Rydberg blockade on a 10-site patch of the triangular lattice, at detuning Δ = 0

10 atoms sit on a triangular grid of spacing 1 (dots are empty):
   1   2
 3   4   5
   6   7
 .   8   .
   9  10
A radius of 1.3 blockades 17 pairs: 1–2, 1–3, 1–4, 2–4, 2–5, 3–4, 3–6, 4–5, 4–6, 4–7, 5–7, 6–7, 6–8, 7–8, 8–9, 8–10, 9–10. No such pair may be doubly excited. In units of half the Rabi frequency, H = −Σ σˣᵢ − Δk on the allowed configurations, where k counts excited atoms and Δ = 0. Bound the lowest energy E₀.

Bounds, including those on Hψ/ψ, ⟨k⟩ and the cliques' levels, are rounded outwards (lower ones down, upper ones up). Widths come from the printed bounds.

Keeping the blockade only inside the cliques {1,2,4}, {3,6}, {5,7}, {8,9,10} enlarges the space, which can only lower the energy. Each clique is then a superatom whose drive grows as √size, with lowest level −√3 > −1.733 and −√2 > −1.415, so E₀ ≥ −2×1.733 − 2×1.415 = −6.296.

Off-diagonal elements are ≤ 0, so E₀ ≥ min Hψ/ψ for any ψ > 0 (Barta). The N(k) configurations with k excitations leave at most F(k) atoms free to be excited. Take ψ = 0.63ᵏ. Then Hψ/ψ (last column) is lowest for an excited set that leaves the most free:
k | N | such a set | its free atoms | F | −k/0.63 − 0.63F ≥
0 | 1 | {} | {1…10} | 10 | −6.3
1 | 10 | {9} | {1…7} | 7 | −6
2 | 28 | {1,5} | {6,8,9,10} | 4 | −5.7
3 | 23 | {1,5,6} | {9,10} | 2 | −6.03
4 | 4 | {1,5,6,9} | {} | 0 | −6.35
So this ψ gives E₀ ≥ −6.35. From above, ψ = 0.55ᵏ weights the rows by N×0.3025ᵏ ≈ 1, 3.03, 2.56, 0.637, 0.0335. The unrounded weights give ⟨k⟩ ≥ 1.404, so E₀ ≤ −(2/0.55)⟨k⟩ ≤ −5.10.

Now let ψ be any function of k. Barta gives E₀ ≥ −5.93 if every ratio r(k) = ψ(k+1)/ψ(k) has F(k)r(k) ≤ 5.93 − k/r(k−1). Rounding each down:
  r(0) = 5.93/10 → 0.593
  r(1) = (5.93 − 1/0.593)/7 → 0.606
  r(2) = (5.93 − 2/0.606)/4 → 0.657
  r(3) = (5.93 − 3/0.657)/2 → 0.681
and finally 5.93 − 4/0.681 ≈ 0.056 ≥ 0. This is a tridiagonal eigenproblem with squared off-diagonals (k+1)F(k) = 10, 14, 12, 8. Rayleigh's upper bound replaces F(k) by its mean (k+1)N(k+1)/N(k), giving 10, 2²×28/10 ≈ 11.2, 3²×23/28 ≈ 7.39, 4²×4/23 ≈ 2.78.

Or each excited atom brings its own factor:
atoms | neighbours | factor | true occupation ≈
9, 10 | 9: {8,10} | 0.67 | 0.21
1, 2 | 1: {2,3,4} | 0.67 | 0.18
3, 5 | 3: {1,4,6} | 0.67 | 0.20
6, 7 | 6: {3,4,7,8} | 0.67 | 0.16
8 | 8: {6,7,9,10} | 0.33 | 0.06
4 | 4: {1,2,3,5,6,7} | 0.33 | 0.02
Of the 66 configurations, none is worse than the first of these three:
  {4,8} excited, none free: −2/0.33 ≥ −6.061
  {8} excited, {1…5} free: −1/0.33 − 4×0.67 − 0.33 ≥ −6.041
  none excited, all free: −8×0.67 − 2×0.33 ≥ −6.020
So E₀ ≥ −6.061, against −6.35 with one factor.

Barta's and Rayleigh's bounds, each optimized separately, with parameters counted after symmetry and widths relative to the 5.2407 that driving provably gains:
  ψ(k), from the two tridiagonal eigenvalues (4 parameters): [−5.9258, −5.1309], 15%
  a factor per excited atom (6 parameters): [−6.0001, −5.2154], 15%
  × a function of k (9 parameters): [−5.6384, −5.2237], 7.9%
  × a factor per free atom (14 parameters): [−5.2842, −5.2397], 0.85%
  × pair factors at distance 2 in the blockade graph (18 parameters): [−5.2554, −5.2406], 0.28%
  eigenvector (all 66 configurations): [−5.2408, −5.2407]

Eigenvectors also give E₀ ≥ −4.8664 at Δ = −0.25 and −5.6568 at 0.25. By concavity in Δ, the ground state's ⟨k⟩ lies between 4(5.2407 − 4.8664) = 1.4972 and 4(5.6568 − 5.2407) = 1.6644.